Spin conditions in density-matrix bounds: BeO⁺ at 2.5 Å, (7e, 8o)

The bond is stretched from 1.46 to 2.5 Å. H is the Coulomb Hamiltonian of 7 electrons in the 8 natural orbitals of a ²B₁ CASSCF/def2-TZVP solution, with 2 inner orbitals (2 a₁) kept full. This finite model is defined by its integrals in double precision, and its lower bounds say nothing about the continuum.

Orbitals (C2v labels; main atomic weights; outer means beyond the valence shells):
1 (a₁): O 2sσ
2 (b₂): O 2pπ
3 (a₁): σ; O 2p 53%, Be 2s 45%
4 (b₁): O 2pπ
5 (a₁): σ*; Be 2s 52%, O 2p 46%
6 (b₂): outer O pπ
7 (a₁): outer O sσ
8 (b₁): outer O pπ

The determinant Φ with occupations |22210000⟩ and unpaired spins up lies at −88.9594 hartree. E is H's lowest doublet eigenvalue, in millihartree (mEh) from there, and −E will be called the correlation energy. How much does each way of imposing the spin tighten the lower bound, and can the bounds order the doublet and the quartet of this H?

Energy bounds are rounded outwards (lower ones down, upper ones up). The gaps and percentages that follow come from the printed numbers.

⟨H⟩ is linear in the one- and two-electron density matrices (the moments), so its minimum under conditions that every state obeys is a lower bound, here certified in interval arithmetic. The minimizing moments are called the optimum. With annihilators a, occupations n = a†a and their total N, ⟨B†B⟩ ≥ 0 for any linear combination B of monomials aa (D), a†a† (Q) or a†a (G). For aaa (T1) or a†aa (T2), the three-electron terms cancel in ⟨B†B + BB†⟩ ≥ 0. T2′ is ⟨B†B + CC†⟩ ≥ 0, where C is of type a†aa and B adds single annihilators to it.

Full CI (588 ²B₁ functions) gives a state Ψ with the leading weights |22210000⟩ 0.652, |22012000⟩ 0.192, |22111000⟩ 0.137, |20210200⟩ 0.0022, |11210110⟩ 0.0021, |21200101⟩ 0.0019 and occupations 1.990, 1.983, 1.467, 0.995, 0.534, 0.016, 0.010, 0.006. Another doublet lies only about 8.3 mEh higher, so an optimum may resemble a mixture of states more than Ψ. Ψ proves E ≤ −186.713 and is numerically exact, so a lower bound's gap to that is its own slack. The lowest quartet (⁴B₁, led by |22111000⟩ 0.983, |20111200⟩ 0.0036) is at most −165.012 and the lowest sextet (⁶B₁, led by |21111100⟩ 0.964, |12111010⟩ 0.028) is at most 889.8.

With only ⟨X(N − 7)⟩ = 0, for X = 1 or a†a, every spin is admitted. ⟨X(S_z − 1/2)⟩ = 0 admits every S ≥ 1/2. ⟨S²⟩ = 3/4 can also be put on spin-averaged moments. One can also fix ⟨S²⟩ together with any S_z of the doublet. In the top component, S_z = 1/2, which is Ψ's and has 4 ↑ and 3 ↓ electrons, ⟨S₋S₊⟩ = 3/4 − 1/2×3/2 = 0, so ⟨XS₊⟩ = 0 as well.

Lower bounds on E, with gaps over the correlation energy (– was not run):
imposed | moments | DQG | DQG+T1 | DQG+T1+T2′ | seconds | ⟨S²⟩ at DQG
no spin | 352 | −213.3 (14%) | −205.79 (10%) | −187.752 (0.56%) | 0.2/0.3/2.1 | 0.99
S², averaged | 352 | −212.9 (14%) | −205.60 (10%) | −187.627 (0.49%) | 0.1/0.3/2.0 | 0.75
S_z = 1/2 alone | 876 | −205.12 (9.9%) | −197.59 (5.8%) | – | 0.9/1.2 | 1.00
S², S_z = 1/2, S₊ | 876 | −203.22 (8.8%) | −196.32 (5.1%) | −187.112 (0.21%) | 0.6/1.2/12 | 0.75

The top component closes 37% of the averaged DQG gap.

With S_z = 1/2 alone, the DQG optimum breaks ⟨XS₊⟩ = 0 for X = a†₄↓a₄↑.
term of XS₊ | Ψ | that optimum
a†₁↑a†₄↓a₄↑a₁↓ | 0.000 | −0.001
a†₂↑a†₄↓a₄↑a₂↓ | 0.000 | 0.019
a†₃↑a†₄↓a₄↑a₃↓ | −0.046 | −0.020
n₄↓ − n₄↑n₄↓ | 0.093 | 0.132
a†₄↓a†₅↑a₅↓a₄↑ | −0.046 | 0.008
a†₄↓a†₆↑a₆↓a₄↑ | 0.000 | 0.001
a†₄↓a†₇↑a₇↓a₄↑ | 0.000 | 0.000
a†₄↓a†₈↑a₈↓a₄↑ | 0.000 | −0.002
sum | 0.001 (0 before rounding) | 0.137

Even in the top component, the DQG optimum violates T1, for example on orbitals 2 [O 2pπ], 3 [σ], 5 [σ*] and 6 [outer O pπ]. Take B₁ = a₆↑a₅↑a₂↓ and B₂ = a₆↑a₃↓a₂↑ (braces are anticommutators).
rounded mean of | Ψ | DQG
{B₁†, B₁} = n₂↓n₅↑n₆↑ + (1−n₂↓)(1−n₅↑)(1−n₆↑) = 1 − n₂↓ − n₅↑ − n₆↑ + n₂↓n₅↑ + n₂↓n₆↑ + n₅↑n₆↑ | 0.004 | 0.206
{B₂†, B₂} = n₂↑n₃↓n₆↑ + (1−n₂↑)(1−n₃↓)(1−n₆↑) | 0.001 | 0.024
{B₁†, B₂} = [n₆↑ + (1−n₆↑)]a†₂↓a†₅↑a₃↓a₂↑ = a†₂↓a†₅↑a₃↓a₂↑ | 0.000 | −0.076
In the last column the cross term's size exceeds the Cauchy–Schwarz limit √(0.206×0.024) = 0.070. For B = B₁ + 3B₂, ⟨B†B + BB†⟩ = 0.206 + 9×0.024 − 6×0.076 = −0.034, against 0.013 in Ψ. Alone, this 2×2 block gives E ≥ −203.10, closing 0.7% of the gap.

There too, the DQG optimum violates T2, for example on orbitals 2 [O 2pπ], 3 [σ], 4 [O 2pπ] and 5 [σ*]. Take B₁ = a†₃↑a₄↓a₂↓ and B₂ = a†₅↑a₄↓a₂↓.
rounded mean of | Ψ | DQG
{B₁†, B₁} = n₂↓(1−n₃↑)n₄↓ + (1−n₂↓)n₃↑(1−n₄↓) = n₃↑ − n₂↓n₃↑ + n₂↓n₄↓ − n₃↑n₄↓ | 0.006 | 0.005
{B₂†, B₂} = n₂↓n₄↓(1−n₅↑) + (1−n₂↓)(1−n₄↓)n₅↑ | 0.004 | −0.001
{B₁†, B₂} = −[n₂↓n₄↓ − (1−n₂↓)(1−n₄↓)]a†₅↑a₃↑ = (1 − n₂↓ − n₄↓)a†₅↑a₃↑ | −0.001 | −0.006
The last column's −0.001 for B₂ is already impossible, and the cross term makes it worse. For B = B₁ + B₂, ⟨B†B + BB†⟩ = 0.005 − 0.001 − 2×0.006 = −0.008, against 0.008 in Ψ. Alone, this 2×2 block gives E ≥ −203.13, closing 0.5% of the gap.

With averaged moments, the DQG optimum violates T1, for example on orbitals 3 [σ] and 5 [σ*]. For B = a₅↓a₅↑a₃↑, {B†, B} = n₃↑n₅↑n₅↓ + (1−n₃↑)(1−n₅↑)(1−n₅↓) = 1 − n₃↑ − n₅↑ − n₅↓ + n₃↑n₅↑ + n₃↑n₅↓ + n₅↑n₅↓ has the rounded mean 0.000 in the averaged Ψ, but −0.010 in that optimum.

The quartet is bounded with averaged moments and ⟨S²⟩ = 15/4. With the top component's bounds and the two trial energies, that encloses its height above the doublet.
conditions | quartet ≥ | at least | at most
DQG | −186.6 | −186.6 − (−186.713) = 0.113 | −165.012 − (−203.22) = 38.208
DQG+T1 | −176.18 | −176.18 − (−186.713) = 10.533 | −165.012 − (−196.32) = 31.308
DQG+T1+T2′ | −165.874 | −165.874 − (−186.713) = 20.839 | −165.012 − (−187.112) = 22.100
DQG proves that the doublet is the lower of the two in these orbitals, and the last rung pins the splitting to a width of 1.261, or 5.8% of the trial energies' difference.